Replacing the long-range repulsion in a C₁₂H₁₂ non-Kekulé diradical with one square by a short-range lower bound

The molecule is C₁₂H₁₂, with the SMILES [CH2]C1=CC([CH2])=C1C(=C)C=CC=C. Its 12 carbons, numbered in that order, have one π orbital each, and the 12 bonds are 1–2–3–4–5, 6–7–8, 9–10–11–12, 2–6, 4–6 and 7–9. The Hamiltonian is H = −t Σ hᵢⱼ + U Σ nᵢ↑nᵢ↓ + Σ Vᵢⱼ(nᵢ − 1)(nⱼ − 1), where hᵢⱼ = Σσ (c†ᵢσ cⱼσ + h.c.) hops along a bond. Here t = 2.4 eV and U = 11.26 eV. The geometry is idealized as flat, with bonds of 1.4 Å, regular rings, radial bonds from the rings and 120° angles in the chains; 2–6–7–8, 6–7–9–10, 7–9–10–11 and 9–10–11–12 are trans. The last sum has each pair of atoms once. At r Å apart, Vᵢⱼ is Ohno's form U/√(1 + (Ur/14.4)²) rounded to 0.01 eV, which at the shortest distances gives 7.59 eV at 1.40 Å, 6.11 eV at 1.98 Å and 5.25 eV at 2.425 Å.

E₀ is the lowest energy of this finite Pariser–Parr–Pople model with 12 π electrons. How much of the repulsion can a short-range model keep, while staying below it as an operator?

Bounds are rounded outwards (lower ones down, upper ones up), and the uniform repulsion W is rounded down. Errors come from the printed numbers.

Up to one-body terms the repulsion is ½Σᵢⱼ Vᵢⱼnᵢnⱼ, with Vᵢᵢ = U. Some of its rows are:
atom 1: 11.26, 7.59, 4.99, 3.98, 2.91, 4.99, 3.98, 2.93, 4.06, 2.99, 2.69, 2.15
atom 2: 7.59, 11.26, 7.59, 6.11, 3.98, 7.59, 4.99, 3.60, 4.30, 3.08, 2.60, 2.10
atom 3: 4.99, 7.59, 11.26, 7.59, 4.99, 6.11, 3.98, 3.24, 3.24, 2.50, 2.13, 1.79
atom 4: 3.98, 6.11, 7.59, 11.26, 7.59, 7.59, 4.99, 4.30, 3.60, 2.79, 2.27, 1.91
atom 5: 2.91, 3.98, 4.99, 7.59, 11.26, 4.99, 3.98, 4.06, 2.93, 2.44, 2.00, 1.74
atom 6: 4.99, 7.59, 6.11, 7.59, 4.99, 11.26, 7.59, 5.25, 5.25, 3.67, 2.87, 2.31

Put xᵢ = nᵢ − 1, so that Σxᵢ = 0; all eigenvalues below are on such neutral vectors. If V − W is positive semidefinite on them, dropping ½x·(V − W)x can only lower the energy. This is Onsager's argument, and it leaves the repulsion W and a one-body potential. The simpler model's ground state, tried in the full H, also gives an upper bound. A uniform on-site W can be as large as V's least eigenvalue, 1.663 eV, whose charge pattern is (0.11, −0.42, 0.27, −0.42, 0.11, 0.56, −0.43, 0.13, 0.18, −0.08, 0.01, −0.02). With W = 1.66 eV, the dropped term's mean in H's numerical ground state is spread over V's eigenvectors as follows.

eigenvalue v | ⟨x²⟩ along it | ½(v − 1.66)⟨x²⟩
1.663 | 0.5990 | 0.001
2.202 | 0.6313 | 0.171
2.711 | 0.5594 | 0.294
2.803 | 0.5436 | 0.311
3.783 | 0.4862 | 0.516
4.929 | 0.3191 | 0.522
6.089 | 0.2806 | 0.621
6.580 | 0.2044 | 0.503
10.901 | 0.1356 | 0.627
12.420 | 0.0994 | 0.535
21.650 | 0.0374 | 0.374

A small semidefinite program then chooses, for each of three ranges, a W that is positive semidefinite on neutral vectors and makes that mean nearly least, and V − W ⪰ 0 is checked exactly after rounding. The longest-ranged W is not shown. The table has each entry where some W isn't 0.

atom or pair | V | W on-site | W up to one bond
1 | 11.26 | 5.48 | 6.29
2 | 11.26 | 0.34 | 4.29
3 | 11.26 | 3.86 | 3.59
4 | 11.26 | 0.39 | 4.23
5 | 11.26 | 5.38 | 6.33
6 | 11.26 | 2.36 | 4.00
7 | 11.26 | 0.45 | 4.16
8 | 11.26 | 4.25 | 5.44
9 | 11.26 | 2.73 | 3.77
10 | 11.26 | 1.96 | 3.38
11 | 11.26 | 1.47 | 4.51
12 | 11.26 | 4.85 | 6.33
1–2 | 7.59 | 0 | 2.25
2–3 | 7.59 | 0 | 0.93
2–6 | 7.59 | 0 | 1.07
3–4 | 7.59 | 0 | 0.92
4–5 | 7.59 | 0 | 2.31
4–6 | 7.59 | 0 | 1.04
6–7 | 7.59 | 0 | 1.24
7–8 | 7.59 | 0 | 1.49
7–9 | 7.59 | 0 | 1.19
9–10 | 7.59 | 0 | 0.80
10–11 | 7.59 | 0 | 0.89
11–12 | 7.59 | 0 | 2.06

Each interacting model's energy is certified by Barta's inequality in Lieb's cone of spin-reflection-positive states, in about 9.0 s. The best determinant found, with Sᶻ = 1, gives −22.502 eV, which is 1.422 eV above the last row's upper bound. Errors are measured from that bound, as shares of this correlation energy.

W | largest eigenvalue of V − W | dropped term's mean in H's state | Σ⟨nᵢ↑nᵢ↓⟩ in the simpler model | E₀ ≥ | E₀ ≤ | lower bound's error
none (Hartree) | 21.65 | 7.707 | degenerate | −33.684 | – | 686%
uniform on-site | 19.99 | 4.475 | 2.46 | −29.319 | −22.690 | 379%
on-site | 19.21 | 2.847 | 2.21 | −27.271 | −23.260 | 235%
up to one bond | 14.79 | 1.441 | 2.11 | −25.510 | −23.747 | 112%
up to two bonds | 8.06 | 0.657 | 2.01 | −24.615 | −23.888 | 49%
all of V | 0.00 | 0.000 | 1.95 | −23.925 | −23.924 | –

Cutting V off in the fluctuations x, while keeping the one-body potential, isn't safe. Taking U alone or U and the bonds' Vᵢⱼ as W leaves least eigenvalues of −9.60 and −10.51 eV in V − W, and gives energies of about −13.986 and −29.835 eV, the first of which is above E₀.